Contact wells on a ring

(a) A particle on a ring of length 2 has H = −d²/dx² − Σgᵢδ(x − xᵢ) (ħ²/2m = 1), with g = (1/2, 1/2) at the points 0, 1. Enclose the lowest energy E₀.
(b) As in (a), with g = (1/2, 3/2).
(c) As in (a), with g = (1/2, 3).

Bounds are rounded outwards (lower ones down, upper ones up). Gaps and percentages come from the rounded numbers as printed.

(a) At fixed values v on the wells, the least ∫(ψ′² + κ²ψ²) is κv·Mv. A stretch of length L adds coth κL to M's diagonal at both ends and −1/sinh κL between them. So E₀ ≥ −κ² exactly when κM − diag g ≥ 0, and as no off-diagonal entry is positive it is enough that κ(Mv)ᵢ ≥ gᵢvᵢ for one positive v. Rational e^κ makes M rational.

κ = ln(11/5) gives (coth, 1/sinh) = (73/48, 55/48) for L = 1. With v = (1, 1),
  (3/4) ln(11/5) ≥ 1/2, as (Mv)₁ = 73/24 − 55/24 = 3/4
  (3/4) ln(11/5) ≥ 1/2, as (Mv)₂ = −55/24 + 73/24 = 3/4
so E₀ ≥ −ln²(11/5) > −0.622.

κ = ln 2 gives (coth, 1/sinh) = (5/3, 4/3) for L = 1. Then v = (1, 1) has Mv = (2/3, 2/3), and κv·Mv = (2/3 + 2/3) ln 2 < 1/2 + 1/2 = Σgv². So E₀ ≤ −ln²2 < −0.480.

So −0.622 ≤ E₀ ≤ −0.480, a gap of 27% of |E₀|. Numerically (uncertified) E₀ ≈ −0.5215. On the same scale the lower bound misses it by 19%, and the upper by 8.0%.

(b) κ = ln 4 gives (coth, 1/sinh) = (17/15, 8/15) for L = 1. With v = (1, 1),
  (6/5) ln 4 ≥ 1/2, as (Mv)₁ = 34/15 − 16/15 = 6/5
  (6/5) ln 4 ≥ 3/2, as (Mv)₂ = −16/15 + 34/15 = 6/5
so E₀ ≥ −ln²4 > −1.922.

κ = ln 3 gives (coth, 1/sinh) = (5/4, 3/4) for L = 1. With v = (3, 4),
  (3/2) ln 3 ≥ 3/2, as (Mv)₁ = 15/2 − 6 = 3/2
  (11/2) ln 3 ≥ 6, as (Mv)₂ = −9/2 + 10 = 11/2
so E₀ ≥ −ln²3 > −1.207.

κ = ln(11/4) gives (coth, 1/sinh) = (137/105, 88/105) for L = 1. Then v = (1, 1) has Mv = (14/15, 14/15), and κv·Mv = (14/15 + 14/15) ln(11/4) < 1/2 + 3/2 = Σgv². So E₀ ≤ −ln²(11/4) < −1.023.

So −1.207 ≤ E₀ ≤ −1.023, a gap of 16% of |E₀|. Numerically (uncertified) E₀ ≈ −1.1772. On the same scale the lower bounds −1.922 and −1.207 miss it by 63% and 2.5%, and the upper by 13%.

(c) κ = ln 8 gives (coth, 1/sinh) = (65/63, 16/63) for L = 1. With v = (1, 1),
  (14/9) ln 8 ≥ 1/2, as (Mv)₁ = 130/63 − 32/63 = 14/9
  (14/9) ln 8 ≥ 3, as (Mv)₂ = −32/63 + 130/63 = 14/9
so E₀ ≥ −ln²8 > −4.33.

κ = ln(11/2) gives (coth, 1/sinh) = (125/117, 44/117) for L = 1. With v = (1, 2),
  (74/117) ln(11/2) ≥ 1/2, as (Mv)₁ = 250/117 − 176/117 = 74/117
  (412/117) ln(11/2) ≥ 6, as (Mv)₂ = −88/117 + 500/117 = 412/117
so E₀ ≥ −ln²(11/2) > −2.91.

κ = ln 5 gives (coth, 1/sinh) = (13/12, 5/12) for L = 1. Then v = (1, 2) has Mv = (1/2, 7/2), and κv·Mv = (1/2 + 7) ln 5 < 1/2 + 12 = Σgv². So E₀ ≤ −ln²5 < −2.59.

So −2.91 ≤ E₀ ≤ −2.59, a gap of 12% of |E₀|. Numerically (uncertified) E₀ ≈ −2.742. On the same scale the lower bounds −4.33 and −2.91 miss it by 58% and 6.1%, and the upper by 5.5%.